Consistent marginals for the spin-(½, 1) XY chain

Each cell n ∈ ℤ has spins aₙ and bₙ of lengths ½ and 1 (ħ = 1), and

H = Σₙ [−aˣₙbˣₙ − bˣₙaˣₙ₊₁ − 0.75 (aʸₙbʸₙ + bʸₙaʸₙ₊₁)].

Bound the ground-state energy per cell, e, by requiring a cluster's density matrix to look translation invariant.

Gaps and percentages come from the printed, rounded numbers, unless stated otherwise.

On the consecutive sites a₁, b₁, a₂, b₂ (written a₁…b₂), sharing each term equally among its copies gives

K = −(1/2) (aˣ₁bˣ₁ + aˣ₂bˣ₂) − bˣ₁aˣ₂ − (3/8) (aʸ₁bʸ₁ + aʸ₂bʸ₂) − (3/4) bʸ₁aʸ₂,

whose translates add up to H. The sectors of K begin at −1.100 for even parity of the number of steps down from all spins up and −1.1207 for odd. So e ≥ −1.1207 (bounds are verified and rounded outwards). Averaged over translations, the true state has the same reduced density matrix (marginal) on a₁b₁ and a₂b₂, and minimizing ⟨K⟩ under that condition raises the bound to −1.1025. To see what matters, each row below requires one more operator to have the same mean on all its copies in the cluster. Each was picked for its gain and simplicity, from up to 13 tried at that step.

operator | copies' means in the previous optimal density matrix | e ≥ | part of the full gain so far | lost if only this row is dropped (from unrounded values)
aᶻₙbᶻₙ | −0.17, −0.08 | −1.1092 | 63% | 7%
aˣₙbˣₙ | 0.446, 0.418 | −1.1039 | 92% | 23%
(bˣₙ)² | 0.909, 0.925 | −1.1025 | 100% | 8%

The multipliers of these conditions add terms that cancel between translates. Rounded, they give the certificate

K′ = −0.2 aˣ₁bˣ₁ − 0.8 aˣ₂bˣ₂ − bˣ₁aˣ₂ − 0.375 aʸ₁bʸ₁ − 0.375 aʸ₂bʸ₂ − 0.75 bʸ₁aʸ₂ − 0.1 aᶻ₁bᶻ₁ + 0.1 aᶻ₂bᶻ₂ − 0.2 (bˣ₁)² + 0.2 (bˣ₂)².

The sectors of K′ begin at −1.082 for even parity and −1.10262 for odd. So e ≥ −1.1027. The last row's −1.1025 uses the multipliers before rounding, in a separate certificate.

On b₁…b₃, equal shares give −1.09336, and equal marginals on b₁a₂b₂ and b₂a₃b₃ give −1.08497.

operator | copies' means in the previous optimal density matrix | e ≥ | part of the full gain so far | lost if only this row is dropped (from unrounded values)
bᶻₙaᶻₙ₊₁(bᶻₙ₊₁)² | −0.043, −0.007 | −1.09145 | 23% | 1%
bˣₙaˣₙ₊₁ | 0.446, 0.427 | −1.09031 | 36% | 0.2%
aˣₙbˣₙ | 0.429, 0.448 | −1.08863 | 56% | 0.7%
(bᶻₙ)² | 0.422, 0.478, 0.427 | −1.08689 | 77% | 0.9%
aʸₙbʸₙ | 0.142, 0.152 | −1.08667 | 80% | 2%
(bˣₙ)² | 0.942, 0.935, 0.941 | −1.08605 | 87% | 14%
bʸₙaʸₙ₊₁(bˣₙ₊₁)² | 0.123, 0.118 | −1.08549 | 94% | 7%

Rounded, the multipliers of these conditions give

K″ = −0.34 aˣ₂bˣ₂ − 0.66 aˣ₃bˣ₃ − 0.44 bˣ₁aˣ₂ − 0.56 bˣ₂aˣ₃ − 0.5 aʸ₂bʸ₂ − 0.25 aʸ₃bʸ₃ − 0.375 bʸ₁aʸ₂ − 0.375 bʸ₂aʸ₃ + 0.04 bᶻ₁aᶻ₂(bᶻ₂)² − 0.04 bᶻ₂aᶻ₃(bᶻ₃)² + 0.02 (bᶻ₁)² − 0.04 (bᶻ₂)² + 0.02 (bᶻ₃)² + 0.14 (bˣ₁)² − 0.44 (bˣ₂)² + 0.3 (bˣ₃)² + 0.26 bʸ₁aʸ₂(bˣ₂)² − 0.26 bʸ₂aʸ₃(bˣ₃)².

The sectors of K″ begin at −1.08559 for even parity and −1.080 for odd. So e ≥ −1.08559. The last row's −1.08549 uses the multipliers before rounding, and the full −1.08497 uses all the conditions, in separate certificates.

Matrix-product states of bond dimension χ give e ≤ −1.0765 (χ = 2) and −1.0774 (χ = 4 to 32). The best product state found has −1.0000, so the correlation energy is about 0.0774. The table's three lower bounds impose no condition, equal means for the terms of H, and equal marginals. The gap from the third to −1.0774 is given relative to the correlation energy.

best cluster tried of each length | states | no condition | terms of H | marginals | gap | time
b₁a₂b₂ | 18 | −1.108 | −1.108 | −1.108 | 40% | 0.02 s
a₁…b₂ | 36 | −1.1207 | −1.105 | −1.1025 | 32% | 0.03 s
b₁…b₃ | 108 | −1.09336 | −1.089 | −1.08497 | 9.8% | 0.08 s
a₁…b₃ | 216 | −1.099 | −1.0822 | −1.0802 | 3.6% | 0.4 s
a₁…a₄ | 432 | −1.111 | −1.0809 | −1.0796 | 2.8% | 3 s

Hence −1.0796 ≤ e ≤ −1.0774. The lower bound comes from the marginals on a₁…a₄, by a separate certificate that is not printed. On a₁…a₄, operators outside H close 37% of the gap left at −1.0809.

uncertified mean | optimum on 4 spins | on 7 | trial state
aˣₙbˣₙ | 0.414 | 0.443 | 0.452
bˣₙaˣₙ₊₁ | 0.414 | 0.443 | 0.452
aʸₙbʸₙ | 0.182 | 0.129 | 0.115
bʸₙaʸₙ₊₁ | 0.182 | 0.129 | 0.115
aᶻₙbᶻₙ | −0.108 | −0.094 | −0.092
(bˣₙ)² | 0.909 | 0.943 | 0.953

The optimum has entropy under 0.01 bits on a₁…b₂ but 1.37 on a₁b₁, a drop that no translation-invariant state can have. On a₁…a₄ the drop is 0.72 bits.

With coefficient g on O = aʸₙbʸₙ + bʸₙaʸₙ₊₁, equal marginals within a₁…b₃ and freshly optimized trial states with χ ≤ 16 give:

g | e ≥ | e ≤ | product state | gap | ⟨O⟩ at the optimum | in the trial state
−0.375 | −1.017970 | −1.017954 | −1.000000 | 0.089% | 0.098 | 0.098
−0.75 | −1.0802 | −1.0774 | −1.0000 | 3.6% | 0.260 | 0.231
−1.125 | −1.267 | −1.254 | −1.125 | 10% | 0.759 | 0.834
−1.5 | −1.5912 | −1.5896 | −1.5000 | 1.8% | 0.923 | 0.930
−2.25 | −2.30737 | −2.30725 | −2.25000 | 0.21% | 0.973 | 0.973